Three electrons on a sphere around a monopole

Three electrons move on a continuous sphere of radius R = 2 bohr, pierced evenly by five flux quanta (all Landau levels, no Zeeman term). In units of R and ħ²/mR², and with kinetic momenta π, H = Σ½πᵢ² + ΣV over three pairs, with V = 2/r along the chord r. E is the lowest level with S = 1/2, L = 11/2.

Bounds are rounded outwards (lower ones down, upper ones up). Gaps come from the printed numbers.

Shells l = 5/2, 7/2, 9/2, 11/2, … have energies 1.25, 4.75, 9.25, 14.75, … This symmetry first occurs in the configuration (5/2)³, and has 1, 4, 5, 5, 2, 12, 6, … multiplets at kinetic energies 3.75, 7.25, 10.75, 11.75, 14.25, 15.25, 17.25, … So r ≤ 2 gives E ≥ 3.75 + 3 × 1 = 6.75.

In Legendre polynomials 1/r = ΣPₖ and r = 4/3 − (4/5)P₁ − (4/21)P₂ − (4/45)P₃ − (4/77)P₄ − … By exchange symmetry and angular momentum J, that state and the first of some other symmetries have these numbers of pairs.
pair | J | ⟨1/r⟩ = ⟨P₀⟩ + ⟨P₁⟩ + … | ⟨r⟩ | S = 1/2, L = 11/2 | S = 3/2, L = 9/2 | S = 1/2, L = 9/2 | S = 1/2, L = 13/2
(5/2)², antisymmetric | 2 | 1 − 23/49 + 1/28 + 29/588 − 1/84 + … = 325/539 | 1700/1001 | 0 | 9/14 | 33/28 | 0
(5/2)², antisymmetric | 4 | 1 + 5/49 − 5/28 − 95/1764 − 1/252 + … = 4199/4851 | 1292/1001 | 3/2 | 33/14 | 9/28 | 3/2
(5/2)², symmetric | 3 | 1 − 11/49 − 29/196 + 79/1764 + 19/1764 + … = 1105/1617 | 1.5366 | 13/18 | 0 | 5/12 | 0
(5/2)², symmetric | 5 | 1 + 25/49 + 25/196 + 25/1764 + 1/1764 + … = 4199/2541 | 0.89959 | 7/9 | 0 | 13/12 | 3/2
For S = 1/2, L = 11/2, first order is 3.75 + 2 × (1.2984 + 0.4935 + 1.2853), so E ≤ 9.905. Bazley's V ≥ Π(ΠV⁻¹Π)⁻¹Π, with Π projecting on this configuration, puts 1/⟨r⟩ for ⟨1/r⟩, giving 3.75 + 2 × (1.1622 + 0.4700 + 0.8646) ≈ 8.744, but the untouched levels start at 7.25, so only that much is proved.

Projecting V + c on all products under a kinetic cut leaves the others above cut − 3c. For example 1/(V + 11.3) ≈ 0.0763 − 0.00881P₁ − 0.00689P₂ − 0.00560P₃ − … Against Rayleigh–Ritz there, relative to the Coulomb shift 5.40:
cut | multiplets | c | lower | upper | gap | time
11.75 | 10 | 0.8 | 9.031 | 9.203 | 3.2% | 40 ms
17.25 | 29 | 2.7 | 9.083 | 9.166 | 1.5% | 80 ms
23.75 | 68 | 4.8 | 9.100 | 9.155 | 1.0% | 0.15 s
31.25 | 137 | 7.3 | 9.111 | 9.148 | 0.69% | 0.41 s
43.25 | 279 | 11.3 | 9.117 | 9.145 | 0.52% | 8.9 s (with set-up for all rows)
At the last cut c = 0 would give 9.097. Altogether 9.117 ≤ E ≤ 9.145. In the trial state's main configurations, the projected (and trial) state has weight 0.886 (0.876) in (5/2)³, 0.107 (0.115) in (5/2)²(7/2), 0.004 (0.005) in (5/2)(7/2)², 0.001 (0.002) in (5/2)(7/2)(9/2) and 0.001 (0.001) in (5/2)²(9/2), and its pairs average P₁ ≈ −0.020 (−0.023), P₂ ≈ −0.141 (−0.144) and P₃ ≈ −0.016 (−0.018).

The same method encloses those other symmetries' lowest levels.
symmetry | first in | first order | lowest level | against E
S = 3/2, L = 9/2 | (5/2)³ | 3.75 + 2 × (0.3876 + 2.0403) ≈ 8.606 | [8.4168, 8.4196] | 0.6974 to 0.7282 below
S = 1/2, L = 9/2 | (5/2)³ | 3.75 + 2 × (0.7106 + 0.2782 + 0.2847 + 1.7902) ≈ 9.877 | [9.037, 9.092] | 0.025 to 0.108 below
S = 1/2, L = 13/2 | (5/2)³ | 3.75 + 2 × (1.2984 + 2.4787) ≈ 11.304 | [9.932, 10.000] | 0.787 to 0.883 above